Cutting a C₁₄H₁₄ cation with one hexagon into fragments: lower bounds in the Hubbard model

The neutral parent is C₁₄H₁₄, with the SMILES [CH2]C(=C)c1ccc(C=CC=C)c([CH2])c1. Its 14 carbons, numbered in that order, have one π orbital each, and the 14 bonds are 1–2–3, 4–5–…–11, 12–13, 2–4, 4–14, 7–12 and 12–14. The Hamiltonian is H = −t Σ hᵢⱼ + U Σ nᵢ↑nᵢ↓, where hᵢⱼ = Σσ (c†ᵢσ cⱼσ + h.c.) hops along a bond. Here t = 1 and U = 2, so energies are in units of t.

We bound E₀, the lowest energy of this finite lattice model with 13 π electrons, using interacting pieces of at most six atoms.

Bounds are rounded outwards (lower ones down, upper ones up), unless marked “about”. Gaps and percentages come from the printed numbers.

From above, the best determinant found gives −11.234 and a matrix-product state of bond dimension 200 gives E₀ ≤ −12.097, with a hopping energy of −15.9. For a lower bound, put xᵢ = nᵢ − 1 and qᵢ = xᵢ²/2. Since Σxᵢ = −1, the on-site terms equal 2Σqᵢ − 1, and any multiple μ(Σxᵢ + 1) can be subtracted. If H is cut into pieces, E₀ is at least the sum of their lowest eigenvalues, each taken over all electron numbers N and spins S (Anderson's bound).

Start with the bonds. Each term is shared equally among those of the 14 pieces that contain it. Here μ = −1.8, which leaves a constant of 0.8. Like pieces share a row.

piece | how many | N, S | energy ≥
−h₁₂ + 2q₁ + (2/3)q₂ + 1.8x₁ + 0.6x₂ | 3 | 2, 0 | −1.622
−h₂₄ + (2/3)(q₂ + q₄) + 0.6(x₂ + x₄) | 2 | 2, 0 | −1.695
−h₄₅ + (2/3)q₄ + q₅ + 0.6x₄ + 0.9x₅ | 5 | 2, 0 | −1.641
−h₅₆ + q₅ + q₆ + 0.9(x₅ + x₆) | 3 | 2, 0 | −1.562
−h₁₀,₁₁ + q₁₀ + 2q₁₁ + 0.9x₁₀ + 1.8x₁₁ | 1 | 1, 1/2 | −1.620

So E₀ ≥ 0.8 − 3×1.622 − 2×1.695 − 5×1.641 − 3×1.562 − 1.620 = −21.967. The pieces' ground states disagree: ⟨q₁₂⟩ is 0.203 in {12, 14} but 0.217 in {12, 13} (the symmetry-averaged trial state has 0.198). Moving a little of a term to the piece where it contributes the higher energy raises the sum.

The next table tunes the shares, then adds a free-electron piece that spans the whole graph (its minimum is −Σ|one-electron levels|), and then lets overlapping pieces trade terms Sᵢ·Sⱼ, xᵢxⱼ and longer hops that cancel in the sum. Each entry has its own tuned μ. A piece that lies inside a larger one is dropped. A linking piece is a bond that those rings miss, with its neighbours if that makes at most six.

pieces | how many | atoms in each | equal | tuned | free piece | trades | gap/hopping energy | seconds
bonds | 14 | 2 | −21.872 | −21.620 | −15.328 | −15.328 | 20% | 0.9
stars (an atom and its neighbours) | 10 | 3–4 | −14.151 | −13.359 | −13.289 | −13.119 | 6.4% | 1.8
connected triples | 18 | 3 | −15.716 | −15.072 | −13.966 | −13.857 | 11% | 2.2
hexagons with linking pieces | 6 | 4–6 | −13.873 | −12.911 | −12.895 | −12.643 | 3.4% | 7.1
connected sets of four | 25 | 4 | −15.907 | −13.150 | −13.103 | −12.802 | 4.4% | 9.8
bonds with all their neighbours | 10 | 4–6 | −14.357 | −12.970 | −12.939 | −12.552 | 2.9% | 11

For the bonds with all their neighbours, the three steps remove 61%, 1% and 17% of the equal shares' gap. Without the free piece, the tuned bonds do worse than simply dropping U, which gives about −16.94.

Here is a whole certificate on the hexagons with linking pieces, with the shares from the column “tuned” rounded. Here μ = −0.55, which leaves a constant of −0.45. One piece is left with no terms. A piece's slack is its mean in the trial state less its bound.

piece | copies | N, S | energy ≥ | slack
−(h₁₂ + h₂₃ + h₂₄) − 0.35h₄₅ − 0.55h₄,₁₄ + 2(q₁ + q₂ + q₃) + 1.4q₄ + 0.05q₅ + 0.45q₁₄ + 0.55(x₁ + x₂ + x₃) + 0.25x₄ + 0.15x₁₄ | 1 | 5, 1/2 | −3.212 | 0.135
−0.65h₄₅ − 0.45h₄,₁₄ − h₅₆ − 0.5h₆₇ − 0.1h₇,₁₂ − 0.25h₁₂,₁₄ + 0.6q₄ + 1.95q₅ + 1.75q₆ + 0.35q₇ + 0.2q₁₂ + 1.3q₁₄ + 0.3(x₄ + x₁₄) + 0.55x₅ + 0.5x₆ + 0.2x₇ + 0.15x₁₂ | 1 | 5, 1/2 | −2.691 | 0.223
−0.5h₆₇ − h₇₈ − 0.35h₇,₁₂ − 0.55h₈₉ + 0.25q₆ + 1.65q₇ + 1.7q₈ + 0.4q₉ + 0.05q₁₂ + 0.05x₆ + 0.35x₇ + 0.25x₈ + 0.15x₉ | 1 | 5, 1/2 | −2.208 | 0.294
−0.55h₇,₁₂ − h₁₂,₁₃ − 0.75h₁₂,₁₄ + 1.75q₁₂ + 2q₁₃ + 0.25q₁₄ + 0.4x₁₂ + 0.55x₁₃ + 0.1x₁₄ | 1 | 3, 1/2 | −2.049 | 0.113
−0.45h₈₉ − (h₉,₁₀ + h₁₀,₁₁) + 0.3q₈ + 1.6q₉ + 2(q₁₀ + q₁₁) + 0.3x₈ + 0.4x₉ + 0.55(x₁₀ + x₁₁) | 1 | 3, 1/2 | −2.333 | 0.082

So E₀ ≥ −0.45 − 3.212 − 2.691 − 2.208 − 2.049 − 2.333 = −12.943. The slacks add up to 0.847, which is this certificate's gap up to rounding, and 35% of that lies in the piece on {6, 7, 8, 9, 12}. The best entry in the table of all the cuts gives −12.552 ≤ E₀ ≤ −12.097.